Density-matrix bounds for HSCHO as the C–O bond stretches, (6e, 6o)

The model geometry is planar Cs, with these bond lengths in Å: C–O 1.20; C–S 1.78; C–H1 1.11; S–H2 1.35. Angles: O–C–S 126°, H1–C–S 110°, H2–S–C 94°. Dihedral: O–C–S–H2 0°. From there C–O is set to r = 1.2, 1.4, 1.7, 2, 2.4 and 3 Å, the pieces moving rigidly. At each point H is the Coulomb Hamiltonian of 6 electrons in the 6 natural orbitals of a ¹A′ CASSCF/def2-SVP solution, with 13 inner orbitals (11 a′, 2 a″) kept full. This finite model is defined by its integrals in double precision, and its lower bounds say nothing about the continuum.

Orbitals at 1.2 Å (Cs labels; main atomic weights):
1 (a′): σ(C–O); O 2p 54%, C 2s 18%
2 (a′): σ(C–S); S 3p 44%, C 2p 38%
3 (a″): π(C–O); O 2p 65%, C 2p 33%
4 (a″): π*(C–O); C 2p 59%, O 2p 33%
5 (a′): σ*(C–O, C–S); C 2s 34%, S 3p 26%, C 2p 15%
6 (a′): σ*(C–O, C–S); C 2p 45%, O 2p 14%, S 3p 14%, non-valence 12%

E(r) is H's lowest singlet eigenvalue, in millihartree (mEh) from −511.194 hartree. The correlation energy will mean its depth below the restricted Hartree–Fock solution of H that is reached from Φ, the closed-shell determinant of these orbitals with most weight in that state. How do the lower bounds hold up along this path, and do MP2 or coupled cluster fall below them?

Energy bounds are rounded outwards (lower ones down, upper ones up), and MP2, CCSD and CCSD(T) energies towards E. The bounds' gaps, and the percentages that follow, come from the printed numbers.

⟨H⟩ is linear in the one- and two-electron density matrices (the moments), so its minimum under conditions that every state obeys is a lower bound, here certified in interval arithmetic. The minimizing moments are called the optimum. With annihilators a, occupations n = a†a and their total N, ⟨B†B⟩ ≥ 0 for any linear combination B of monomials aa (D), a†a† (Q) or a†a (G). For aaa (T1) or a†aa (T2), the three-electron terms cancel in ⟨B†B + BB†⟩ ≥ 0. The moments are spin-invariant, and obey the sum rules ⟨X(N − 6)⟩ = ⟨XS_z⟩ = 0 for X = 1 or a†a.

Full CI gives the trial state Ψ (¹A′), which is numerically exact, so the gaps below are the lower bounds' own slack.
r | natural occupations | weight of Φ | correlation energy | E ≤
1.2 Å | 1.98 1.98 1.94 0.06 0.02 0.02 | 0.95 | 90.1 | −90.698
1.4 Å | 1.98 1.96 1.89 0.11 0.04 0.02 | 0.92 | 118 | −53.448
1.7 Å | 1.97 1.90 1.78 0.22 0.10 0.02 | 0.84 | 155 | 44.878
2 Å | 1.97 1.77 1.57 0.43 0.23 0.03 | 0.69 | 154 | 117.85
2.4 Å | 1.97 1.47 1.21 0.79 0.53 0.03 | 0.42 | 146 | 159.652
3 Å | 1.97 1.17 1.04 0.96 0.83 0.02 | 0.25 | 151 | 171.543

Lower bounds, with each gap as a share of the correlation energy:
r | DQ | DQG | DQG+T1 | DQG+T1+T2
1.2 Å | −348 (286%) | −95.33 (5.1%) | −91.939 (1.4%) | −90.893 (0.22%)
1.4 Å | −408 (300%) | −60.59 (6.1%) | −55.93 (2.1%) | −54.009 (0.48%)
1.7 Å | −494 (348%) | 32.06 (8.3%) | 39.68 (3.4%) | 43.050 (1.2%)
2 Å | −597 (464%) | 102.99 (9.6%) | 111.50 (4.1%) | 114.84 (2.0%)
2.4 Å | −703 (591%) | 149.93 (6.7%) | 156.34 (2.3%) | 158.171 (1.0%)
3 Å | −805 (647%) | 167.36 (2.8%) | 170.892 (0.43%) | 171.381 (0.11%)
mean seconds | 0.04 | 0.07 | 0.1 | 0.6

Next is the DQG optimum, uncertified. An eigenvalue is the least value of a condition's mean square over B with coefficients of norm 1 (– if above −10⁻⁵).
r | DQG gap | largest difference from Ψ's occupations | T1 eigenvalue | T2 eigenvalue | gap closed by T1
1.2 Å | 4.632 | 0.0058 | −0.0042 | −0.0059 | 73%
1.4 Å | 7.142 | 0.012 | −0.0061 | −0.0088 | 65%
1.7 Å | 12.818 | 0.016 | −0.015 | −0.024 | 59%
2 Å | 14.86 | 0.060 | −0.029 | −0.049 | 57%
2.4 Å | 9.722 | 0.045 | −0.041 | −0.070 | 66%
3 Å | 4.183 | 0.057 | −0.056 | −0.099 | 84%

At 1.2 Å, Ψ has the leading weights |222000⟩ 0.950, |220200⟩ 0.023, |121110⟩ 0.0057 (digits are occupations of that point's natural orbitals, in order). The DQG optimum violates T1, for example on orbitals 2 [σ(C–S)] and 5, 6 [σ*(C–O, C–S)]. Take B₁ = a₆↓a₆↑a₂↑ and B₂ = a₆↑a₅↓a₂↑ (braces are anticommutators).
rounded mean of | Ψ | DQG
{B₁†, B₁} = n₂↑n₆↑n₆↓ + (1−n₂↑)(1−n₆↑)(1−n₆↓) = 1 − n₂↑ − n₆↑ − n₆↓ + n₂↑n₆↑ + n₂↑n₆↓ + n₆↑n₆↓ | 0.0047 | 0.0041
{B₂†, B₂} = n₂↑n₅↓n₆↑ + (1−n₂↑)(1−n₅↓)(1−n₆↑) | 0.0027 | 0.0014
{B₁†, B₂} = −[n₂↑n₆↑ − (1−n₂↑)(1−n₆↑)]a†₆↓a₅↓ = (1 − n₂↑ − n₆↑)a†₆↓a₅↓ | 0.0031 | 0.0034
In the last column the cross term's size exceeds the Cauchy–Schwarz limit √(0.0041×0.0014) = 0.0024. For B = B₁ − B₂, ⟨B†B + BB†⟩ = 0.0041 + 0.0014 − 2×0.0034 = −0.0013, against 0.0012 in Ψ. Alone, this 2×2 block gives E ≥ −95.22, closing 2.4% of the gap.

That optimum also violates T2, for example on orbitals 1 [σ(C–O)], 2 [σ(C–S)] and 6 [σ*(C–O, C–S)]. Take B₁ = a†₁↓a₆↑a₂↑ and B₂ = a†₂↓a₆↑a₂↑.
rounded mean of | Ψ | DQG
{B₁†, B₁} = (1−n₁↓)n₂↑n₆↑ + n₁↓(1−n₂↑)(1−n₆↑) = n₁↓ − n₁↓n₂↑ − n₁↓n₆↑ + n₂↑n₆↑ | 0.0061 | 0.0047
{B₂†, B₂} = n₂↑(1−n₂↓)n₆↑ + (1−n₂↑)n₂↓(1−n₆↑) | 0.0016 | 0.0002
{B₁†, B₂} = −[n₂↑n₆↑ − (1−n₂↑)(1−n₆↑)]a†₂↓a₁↓ = (1 − n₂↑ − n₆↑)a†₂↓a₁↓ | 0.0024 | 0.0026
In the last column the cross term's size exceeds the Cauchy–Schwarz limit √(0.0047×0.0002) = 0.0010. For B = B₁ − 2B₂, ⟨B†B + BB†⟩ = 0.0047 + 4×0.0002 − 4×0.0026 = −0.0049, against 0.0029 in Ψ. Alone, this 2×2 block gives E ≥ −95.22, closing 2.4% of the gap.

At 2 Å, where the DQG gap is largest in mEh, Ψ has the leading weights |222000⟩ 0.691, |220200⟩ 0.146, |211110⟩ 0.066. The DQG optimum violates T2, for example on orbitals 2 [σ(C–O)], 3 [π(C–O)], 4 [π*(C–O)] and 5 [σ*(C–O)]. Take B₁ = a†₂↓a₄↑a₃↑ and B₂ = a†₄↓a₅↑a₄↑.
rounded mean of | Ψ | DQG
{B₁†, B₁} = (1−n₂↓)n₃↑n₄↑ + n₂↓(1−n₃↑)(1−n₄↑) = n₂↓ − n₂↓n₃↑ − n₂↓n₄↑ + n₃↑n₄↑ | 0.003 | 0.002
{B₂†, B₂} = n₄↑(1−n₄↓)n₅↑ + (1−n₄↑)n₄↓(1−n₅↑) | 0.002 | −0.003
{B₁†, B₂} = −[n₄↑ + (1−n₄↑)]a†₃↑a†₄↓a₅↑a₂↓ = −a†₃↑a†₄↓a₅↑a₂↓ | −0.001 | −0.012
The last column's −0.003 for B₂ is already impossible, and the cross term makes it worse. For B = B₁ + B₂, ⟨B†B + BB†⟩ = 0.002 − 0.003 − 2×0.012 = −0.025, against 0.003 in Ψ. Alone, this 2×2 block gives E ≥ 103.93, closing 6.3% of the gap.

That optimum also violates T1, for example on orbitals 2 [σ(C–O)], 3 [π(C–O)], 4 [π*(C–O)] and 5 [σ*(C–O)]. Take B₁ = a₅↓a₃↑a₂↑ and B₂ = a₄↑a₃↓a₃↑.
rounded mean of | Ψ | DQG
{B₁†, B₁} = n₂↑n₃↑n₅↓ + (1−n₂↑)(1−n₃↑)(1−n₅↓) = 1 − n₂↑ − n₃↑ − n₅↓ + n₂↑n₃↑ + n₂↑n₅↓ + n₃↑n₅↓ | 0.004 | 0.003
{B₂†, B₂} = n₃↑n₃↓n₄↑ + (1−n₃↑)(1−n₃↓)(1−n₄↑) | 0.003 | −0.002
{B₁†, B₂} = −[n₃↑ + (1−n₃↑)]a†₂↑a†₅↓a₄↑a₃↓ = −a†₂↑a†₅↓a₄↑a₃↓ | −0.001 | −0.012
The last column's −0.002 for B₂ is already impossible, and the cross term makes it worse. For B = B₁ + B₂, ⟨B†B + BB†⟩ = 0.003 − 0.002 − 2×0.012 = −0.023, against 0.005 in Ψ. Alone, this 2×2 block gives E ≥ 103.88, closing 6.0% of the gap.

At 3 Å, Ψ has the leading weights |222000⟩ 0.246, |211110⟩ 0.231, |220200⟩ 0.216. The DQG optimum violates T1, for example on orbitals 2 [σ(C–O)], 3 [π(C–O)], 4 [π*(C–O)] and 5 [σ*(C–O)]. Take B₁ = a₄↑a₂↓a₂↑ and B₂ = a₅↑a₃↓a₂↑.
rounded mean of | Ψ | DQG
{B₁†, B₁} = n₂↑n₂↓n₄↑ + (1−n₂↑)(1−n₂↓)(1−n₄↑) = 1 − n₂↑ − n₂↓ − n₄↑ + n₂↑n₂↓ + n₂↑n₄↑ + n₂↓n₄↑ | 0.373 | 0.471
{B₂†, B₂} = n₂↑n₃↓n₅↑ + (1−n₂↑)(1−n₃↓)(1−n₅↑) | 0.156 | 0.024
{B₁†, B₂} = [n₂↑ + (1−n₂↑)]a†₂↓a†₄↑a₅↑a₃↓ = a†₂↓a†₄↑a₅↑a₃↓ | −0.240 | −0.173
In the last column the cross term's size exceeds the Cauchy–Schwarz limit √(0.471×0.024) = 0.106. For B = B₁ + 2B₂, ⟨B†B + BB†⟩ = 0.471 + 4×0.024 − 4×0.173 = −0.125, against 0.037 in Ψ. Alone, this 2×2 block, the better of two tried, gives E ≥ 167.50, closing 3.3% of the gap.

MP2, CCSD (iterated from the CISD amplitudes) and CCSD(T) are floating-point values for the same H, on the restricted Hartree–Fock solution that Φ relaxes to. A value below a lower bound is marked with the first rung that shows it. A – means that the method was not run, the reference being too poor, or did not converge. A ? means that the printed bounds do not decide. Unmarked values lie above E.
r | HOMO–LUMO gap (hartree) | MP2 | CCSD | CCSD(T)
1.2 Å | 0.85 | −73.8 | −90.11 | −90.40
1.4 Å | 0.65 | −33.3 | −51.53 | −52.57
1.7 Å | 0.49 | 96.9 | 53.8 | 44.38 ?
2 Å | 0.49 | 235.0 | 132.4 | 104.2 < DQG+T1
2.4 Å | 0.48 | 286.3 | – | –
3 Å | 0.47 | 307.7 | – | –
CCSD(T) is below this H's exact energy at 2 Å, by at least 114.84 − 104.2 = 10.64 mEh (6.9% of the correlation energy).

One point's lower bound and another's upper bound enclose E(3 Å) − E(1.2 Å), which the trial energies put at 262.241.
conditions | at least | at most | width over that
DQG | 167.36 − (−90.698) = 258.058 | 171.543 − (−95.33) = 266.873 | 3.4%
DQG+T1 | 170.892 − (−90.698) = 261.59 | 171.543 − (−91.939) = 263.482 | 0.72%
DQG+T1+T2 | 171.381 − (−90.698) = 262.079 | 171.543 − (−90.893) = 262.436 | 0.14%
DQG proves that 1.2 Å is the lowest of these points in this orbital space, whereas DQ cannot rule out 1.4 Å, 1.7 Å, 2 Å, 2.4 Å or 3 Å.